Tsirelson's bound for a Bell operator with 5 + 4 observables

Hermitian operators Aᵢ on one system and Bⱼ on another all square to 1. Let E₀ be the least mean of H over all such operators and all states. Does the bound for numbers ±1 still hold?
  (a) H = A₁(B₁ + B₂) + A₂(B₁ − B₂ + B₄) + A₃(B₁ − B₂ − B₄) + A₄(B₂ − B₃) + A₅(B₂ − B₃ + B₄)
  (b) H = A₁(B₁ + B₂) + A₂(B₁ − 2B₂ − 3B₄) + A₃(3B₁ − 3B₂ + 2B₄) + A₄(B₂ − 3B₃) + A₅(B₂ − 2B₃ + 2B₄)
  (c) H = A₁(B₁ + B₂) + A₂(B₁ − B₂ − B₄) + A₃(B₁ + B₂ − B₄) + A₄(B₂ + B₃) + A₅(B₂ − B₃ + B₄)

Bounds are rounded outwards (lower ones down, upper ones up). Percentages come from the rounded numbers as printed.

(a) Write H = Σ AᵢCᵢ. With numbers ±1, the best A's give −Σ|Cᵢ|, and B₁ = 1 loses nothing. The signs of the B's give Σ|Cᵢ| = 5 for ++++, 5 for +++−, 9 for ++−+, 7 for ++−−, 7 for +−++, 9 for +−+−, 5 for +−−+, 5 for +−−−. So classically H ≥ −9.

For operators, with braces for anticommutators,
  C₁² = 2 + {B₁, B₂}
  C₂² = 3 − {B₁, B₂} + {B₁, B₄} − {B₂, B₄}
  C₃² = 3 − {B₁, B₂} − {B₁, B₄} + {B₂, B₄}
  C₄² = 2 − {B₂, B₃}
  C₅² = 3 − {B₂, B₃} + {B₂, B₄} − {B₃, B₄}
Weights are chosen roughly in proportion to 1/√⟨Cᵢ²⟩ at a numerical minimum of ⟨H⟩. The anticommutators cancel or fit into squares: W = 6C₁² + 4C₂² + 3C₃² + 3C₄² + 2C₅² = 45 − {B₁, B₂} + {B₁, B₄} − 5{B₂, B₃} + {B₂, B₄} − 2{B₃, B₄} = 62 − [(B₁ + B₂ − B₄)² + 5(B₂ + B₃)² + 2(B₃ + B₄)²] ≤ 62. As ⟨AᵢCᵢ⟩² ≤ ⟨Cᵢ²⟩, Cauchy–Schwarz gives ⟨H⟩² ≤ (1/6 + 1/4 + 1/3 + 1/3 + 1/2)·62 = 589/6, and E₀ ≥ −9.9080.

In a singlet, spin components along unit vectors a and b have the mean product −a·b, so an Aᵢ along Cᵢ gives minus its length. With Pauli matrices Z and X, take B₁ = Z, B₂ = −(3/5)Z − (4/5)X, B₃ = (3/5)Z + (4/5)X, B₄ = −X. Then
  C₁ = (2/5)Z − (4/5)X, of length 2√5/5
  C₂ = (8/5)Z − (1/5)X, of length √65/5
  C₃ = (8/5)Z + (9/5)X, of length √145/5
  C₄ = −(6/5)Z − (8/5)X, of length 2
  C₅ = −(6/5)Z − (13/5)X, of length √205/5
and ⟨H⟩ ≤ −9.7787, which breaks the classical bound.

Hence −9.9080 ≤ E₀ ≤ −9.7787, a gap of 17% of the trial state's violation of the classical bound (9.7787 − 9 = 0.7787).

(b) The signs of the B's give Σ|Cᵢ| = 11 for ++++, 11 for +++−, 17 for ++−+, 11 for ++−−, 13 for +−++, 19 for +−+−, 13 for +−−+, 13 for +−−−. So classically H ≥ −19.

For operators,
  C₁² = 2 + {B₁, B₂}
  C₂² = 14 − 2{B₁, B₂} − 3{B₁, B₄} + 6{B₂, B₄}
  C₃² = 22 − 9{B₁, B₂} + 6{B₁, B₄} − 6{B₂, B₄}
  C₄² = 10 − 3{B₂, B₃}
  C₅² = 9 − 2{B₂, B₃} + 2{B₂, B₄} − 4{B₃, B₄}
Then W = 5C₁² + C₂² + C₃² + C₄² + C₅² = 65 − 6{B₁, B₂} + 3{B₁, B₄} − 5{B₂, B₃} + 2{B₂, B₄} − 4{B₃, B₄} = 94 − [(1/5)(5B₁ + 6B₂ − 3B₄)² + (1/5)(2B₂ + 5B₃ + 4B₄)² + 3(B₂ + B₃)²] ≤ 94. So ⟨H⟩² ≤ (1/5 + 1 + 1 + 1 + 1)·94 = 1974/5, and E₀ ≥ −19.8696.

Take B₁ = Z, B₂ = −(4/5)Z − (3/5)X, B₃ = (3/5)Z + (4/5)X, B₄ = −X. Then
  C₁ = (1/5)Z − (3/5)X, of length √10/5
  C₂ = (13/5)Z + (21/5)X, of length √610/5
  C₃ = (27/5)Z − (1/5)X, of length √730/5
  C₄ = −(13/5)Z − 3X, of length √394/5
  C₅ = −2Z − (21/5)X, of length √541/5
and ⟨H⟩ ≤ −19.5975, which breaks the classical bound.

Hence −19.8696 ≤ E₀ ≤ −19.5975, a gap of 46% of the trial state's violation of the classical bound (19.5975 − 19 = 0.5975).

(c) The signs of the B's give Σ|Cᵢ| = 7 for ++++, 9 for +++−, 7 for ++−+, 7 for ++−−, 3 for +−++, 7 for +−+−, 5 for +−−+, 7 for +−−−. So classically H ≥ −9.

For operators,
  C₁² = 2 + {B₁, B₂}
  C₂² = 3 − {B₁, B₂} − {B₁, B₄} + {B₂, B₄}
  C₃² = 3 + {B₁, B₂} − {B₁, B₄} − {B₂, B₄}
  C₄² = 2 + {B₂, B₃}
  C₅² = 3 − {B₂, B₃} + {B₂, B₄} − {B₃, B₄}
Then W = 6C₁² + 5C₂² + 4C₃² + 6C₄² + 5C₅² = 66 + 5{B₁, B₂} − 9{B₁, B₄} + {B₂, B₃} + 6{B₂, B₄} − 5{B₃, B₄} = 97 − [(1/5)(−B₂ + 5B₃ + 5B₄)² + (1/9)(9B₁ − 5B₂ + 9B₄)² + (1/45)B₂²] ≤ 97. So ⟨H⟩² ≤ (1/6 + 1/5 + 1/4 + 1/6 + 1/5)·97 = 5723/60, and E₀ ≥ −9.7665.

Take B₁ = Z, B₂ = (5/13)Z + (12/13)X, B₃ = Z, B₄ = −(12/13)Z + (5/13)X. Then
  C₁ = (18/13)Z + (12/13)X, of length 6√13/13
  C₂ = (20/13)Z − (17/13)X, of length √689/13
  C₃ = (30/13)Z + (7/13)X, of length √949/13
  C₄ = (18/13)Z + (12/13)X, of length 6√13/13
  C₅ = −(20/13)Z + (17/13)X, of length √689/13
and ⟨H⟩ ≤ −9.7361, which breaks the classical bound.

Hence −9.7665 ≤ E₀ ≤ −9.7361, a gap of 4.1% of the trial state's violation of the classical bound (9.7361 − 9 = 0.7361).